Is there a complete gap above band 1 of a rectangular lattice with plane group p2mm?

An atom in the infinite continuum has H = −∇² + V with

V = 2.5 cos y − 1.5 cos x cos y + 2 cos 2x.

The coordinates are the phases bᵢ·r of the cell's reciprocal basis, so ∇² = ∂x² + 1.5∂y², with energies in units of ħ²b₁²/2m. Reciprocal vectors G = (h, j) have integer entries, and |G|² = h² + 1.5j². Bound Δ = min E₂(k) − max E₁(k), over the whole Brillouin zone of the primitive cell.

Bounds are rounded outwards (lower ones down, upper ones up), and squared distances are rounded up. Percentages and bounds on Δ come from the printed numbers, unless marked “before rounding” or “by slope”.

Term by term V ≥ −(2.5×1 + 1.5×1 + 2×1) = −6, and subdividing the cell proves V ≥ v = −4.65. Treated as separate oscillators (uncertified), the wells give no gap above band 1, to the digits shown.

well at (in units of π) | per primitive cell | V | curvatures κ | quanta √(2κ) | lowest level
(0.56, 1) | 2 | −4.64 | 4.17, 7.72 | 2.89, 3.93 | −1.23

Symmetry and time reversal leave 1/4 of the zone, a quadrilateral with corners Γ = (0, 0), X = (1/2, 0), Y = (0, 1/2) and S = (1/2, 1/2), where |k|² ≤ 5/8. Plane waves up to a cutoff give upper bounds. On the rest H(k) ≥ d(G) = (|G| − |k|max)² − 4.65. If every d exceeds −1.3, subtracting Σ V|G⟩⟨G|V/(d + 1.3) over them (Schur) gives a lower matrix, whose levels below −1.3 are lower bounds at every k. Where a coarse search puts the edges, the two matrices give:

G² up to | waves | least d | E₁ at S | E₂ at X
4 | 11 | (√5.5 − 0.791)² − 4.65 ≈ −2.2 | ≤ −1.415, no lower bound | ≤ −1.153, no lower bound
9 | 23 | (√10 − 0.791)² − 4.65 ≈ 1.0 | [−1.977, −1.718] | [−1.653, −1.460]
17.5 | 51 | (√22 − 0.791)² − 4.65 ≈ 10.6 | [−1.7885, −1.7870] | [−1.50923, −1.50831]
38.5 | 103 | (√40 − 0.791)² − 4.65 ≈ 26.0 | [−1.788030, −1.788028] | [−1.508871, −1.508869]

With 103 waves, the symmetry points and corners show that Δ ≤ −1.508 + 1.789 = 0.281:

k | levels for V = 0 | E₁ | E₂
Γ | 0, 1 (×2) | [−1.850, −1.849] | [−1.414, −1.413]
X | 1/4 (×2) | [−1.798, −1.797] | [−1.509, −1.508]
Y | 3/8 (×2) | [−1.839, −1.838] | [−1.401, −1.400]
S | 5/8 (×4) | [−1.789, −1.788] | [−1.494, −1.493]

In between, use that H(k) − |k|² is affine in k. Cut the domain into six cells and freeze the lowest state of each centre. Its energy is at least E₁ and convex in k, so the corners prove E₁ ≤ −1.714:

corners | top Ritz value there
Γ, Y, (1/4, 1/4) | −1.754, −1.737, −1.802
Γ, X, (1/4, 1/4) | −1.794, −1.714, −1.781
(1/4, 1/4), Y, (1/4, 1/2) | −1.772, −1.809, −1.799
(1/4, 1/4), (1/4, 1/2), S | −1.770, −1.797, −1.738
(1/4, 1/4), X, (1/2, 1/4) | −1.775, −1.747, −1.771
(1/4, 1/4), (1/2, 1/4), S | −1.775, −1.771, −1.733

For E₂, cut the domain afresh, and in each cell add to the lower matrix a large multiple of the projector on the centre's lowest state. That has rank one, so the least eigenvalue μ is still at most E₂. For any point c, μ − |k − c|² is concave in k, so its least value at the corners bounds the whole cell. With rounded entries this gives E₂ ≥ −1.563:

corners | μ there | c | squared distance to c | least difference
Γ, Y, (1/4, 1/4) | −1.416, −1.404, −1.463 | (0.04, 0.24) | 0.088, 0.103, 0.045 | −1.508
Γ, (1/4, 0), (1/4, 1/4) | −1.424, −1.463, −1.456 | (0.2, 0.12) | 0.062, 0.025, 0.028 | −1.488
(1/4, 0), X, (1/4, 1/4) | −1.464, −1.537, −1.457 | (0.44, 0.06) | 0.042, 0.009, 0.091 | −1.548
(1/4, 1/4), Y, S | −1.453, −1.426, −1.544 | (0.37, 0.5) | 0.109, 0.137, 0.017 | −1.563
(1/4, 1/4), X, (1/2, 1/4) | −1.477, −1.517, −1.510 | (0.44, 0.12) | 0.062, 0.026, 0.029 | −1.543
(1/4, 1/4), (1/2, 1/4), S | −1.477, −1.510, −1.502 | (0.44, 0.36) | 0.055, 0.022, 0.033 | −1.535

Conversely, E₁ ≥ −1.788030 at S and E₂ ≤ −1.508869 at X, so Δ ≤ 0.279161. The slack is the distance to that, as a share of its size. Now bisect the worst cell repeatedly, each half keeping its parent's bound if that is better. Here the corner values and distances aren't rounded. For comparison, the last column uses only that √(E + 4.65) has slope at most 1 in k, with at least as many cells.

cells | max E₁ ≤ | min E₂ ≥ | Δ ≥ | slack | time | Δ ≥, by slope
2 + 2 | −1.581 | −1.659 | −0.078 | 128% | 19 ms | −2.726
6 + 6 | −1.714 | −1.561 | 0.153 | 45% | 83 ms | −1.516
24 + 24 | −1.779 | −1.512 | 0.267 | 4.4% | 0.3 s | −0.628
100 + 100 | −1.788018 | −1.508871 | 0.279147 | 0.0050% | 1.4 s | −0.132

So 0.279147 ≤ Δ ≤ 0.279161, and the gap is complete. Before rounding, the cutoff's uncertainty in the two levels behind the upper bound makes up 20% of this interval. Discarding the cells whose bounds rule them out puts the maximum within 0.029 of S and the minimum within 0.24 of X, up to symmetry, so the gap is indirect.

The same proof at other depths gives:

V scaled by | max E₁ | min E₂ | Δ
0.25 | [0.150, 0.151] | [0.127, 0.128] | [−0.024, −0.022]
0.5 | [−0.430, −0.429] | [−0.249, −0.248] | [0.180, 0.182]
0.75 | [−1.082, −1.081] | [−0.820, −0.819] | [0.261, 0.263]
1 | [−1.788030, −1.788018] | [−1.508871, −1.508869] | [0.279147, 0.279161]

The gap opens between 0.25 and 0.5 times this depth.